A quantum dot of five unit cubes in two layers

Layer 1:
· · ·
A B C

Layer 2:
· D ·
· E ·

Layers are stacked along z, with x to the right and y up the page. Bound the lowest eigenvalue λ of the continuum −∇² in the union of A to E, with ψ = 0 on its surface. How is the kinetic energy shared between the directions?

Bounds, including the ranges in percent, are rounded outwards (lower ones down, upper ones up). Gaps and those ranges come from the printed bounds.

Enlarging the dot lowers λ, so the enclosing 3×2×2 box gives λ ≥ π²(1/9 + 1/4 + 1/4) ≥ 6.031. The ball of the same volume 5, with a radius just under 1.0608, lies lower too (Faber–Krahn), so λ ≥ π²/1.0608² ≥ 8.770. Along a wall-to-wall chord of length ℓ, the kinetic energy is at least π²/ℓ² per unit probability. Summed over the axis-parallel chords through a point, 1/ℓ² is 1/9 + 1/4 + 1 = 49/36 in B; 1/4 + 1/4 + 1 = 3/2 in E; 1/9 + 1 + 1 = 19/9 in A and C; 1/4 + 1 + 1 = 9/4 in D. So λ ≥ 49π²/36 ≥ 13.43.

A plane section, which costs at least its own lowest level (certified separately), can replace two of the chords. Each cube then pays for its section and for the chord normal to it.

normal | sections and their lower bounds | a cheapest cube | λ ≥
x | BDE 9.58; A, C 19.73 | B: 9.58 + π²/9 | 10.67
y | ABCE 8.10; D 19.73 | E: 8.10 + π²/4 | 10.56
z | ABC 10.96; DE 12.33 | B: 10.96 + π²/4 | 13.42

The inscribed 3×1×1 box ABC gives λ ≤ 19π²/9 ≤ 20.84. A better trial state mixes the normalized ground states of three boxes, each extended by zero: u₁ on ABC (3×1×1, level 20.84), u₂ on BE (1×1×2, level 22.21) and u₃ on DE (1×2×1, level 22.21). Where they overlap, (∫uᵢuⱼ, ∫∇uᵢ·∇uⱼ) is (0.429, 5.78) for u₁u₂; (0.360, 5.34) for u₂u₃. These are rounded to the safe side, and ψ = 10u₁ + 9u₂ + 4u₃ has ∫ψ² ≥ 300.14 and ∫|∇ψ|² ≤ 5663.25, so λ ≤ 18.87.

Hersch's method gives each shared face its own number p, and adds p∫ψ² over that face to the energy on one side and −p∫ψ² on the other, which changes nothing in total. Each cube then separates into intervals with these Robin coefficients at their ends (∞ at walls), and λ is at least the lowest cube's level. The table gives each interval's two coefficients and its ground state, with rounded constants and coordinates measured within the cube, and adds up the exact levels, each rounded down.

cube | x ends: ground state | y | z | level ≥
A | (∞, −1.9): sinh(1.80x) | (∞, ∞): sin(πy) | (∞, ∞): sin(πz) | −3.24 + 9.86 + 9.86 = 16.48
B | (1.9, 1.9): cos(1.69x − 0.84) | (∞, ∞): sin(πy) | (∞, 0.6): sin(1.88z) | 2.85 + 9.86 + 3.53 = 16.24
C | (−1.9, ∞): sinh(1.80(1−x)) | (∞, ∞): sin(πy) | (∞, ∞): sin(πz) | −3.24 + 9.86 + 9.86 = 16.48
D | (∞, ∞): sin(πx) | (−1.9, ∞): sinh(1.80(1−y)) | (∞, ∞): sin(πz) | 9.86 − 3.24 + 9.86 = 16.48
E | (∞, ∞): sin(πx) | (∞, 1.9): sin(2.27y) | (−0.6, ∞): sin(1.05(1−z)) | 9.86 + 5.14 + 1.10 = 16.10

Hence λ ≥ 16.10, set by E, which beats the planes' 13.42. Subdividing tightens this. Each row below uses the optimal p on its grid for the lower bound, and Rayleigh–Ritz with piecewise triquadratic functions for the upper one. Graded parts grow as 1:3:5 from both ends.

parts per side | numbers p | functions | lower | upper | gap/upper | time
1 | 4 | 9 | 16.26 | 17.90 | 9.2% | 6 ms
2 equal | 76 | 171 | 16.54 | 17.63 | 6.2% | 20 ms
4 equal | 784 | 1911 | 16.97 | 17.47 | 2.9% | 90 ms
4 graded | 784 | 1911 | 17.11 | 17.45 | 1.9% | 90 ms
6 graded | 2844 | 7139 | 17.25 | 17.42 | 0.98% | 0.6 s

Let T be the ground state's kinetic energy along one axis. Multiplying that term by t is the same as dividing lengths along the axis by √t, and the new level is at most 17.42 + (t − 1)T.

axis | t | lower | upper | hence
x | 0.64 | 14.95 | 15.25 | T ≤ 6.87
x | 1.44 | 18.67 | 18.98 | T ≥ 2.84
y | 0.64 | 14.01 | 14.29 | T ≤ 9.48
y | 1.44 | 20.17 | 20.56 | T ≥ 6.25
z | 0.64 | 15.41 | 15.67 | T ≤ 5.59
z | 1.44 | 18.86 | 19.25 | T ≥ 3.27

With 17.25 ≤ λ ≤ 17.42, T is 16% to 40% of λ along x (the best trial state has 27.1%), 35% to 55% of λ along y (the best trial state has 47.3%) and 18% to 33% of λ along z (the best trial state has 25.6%).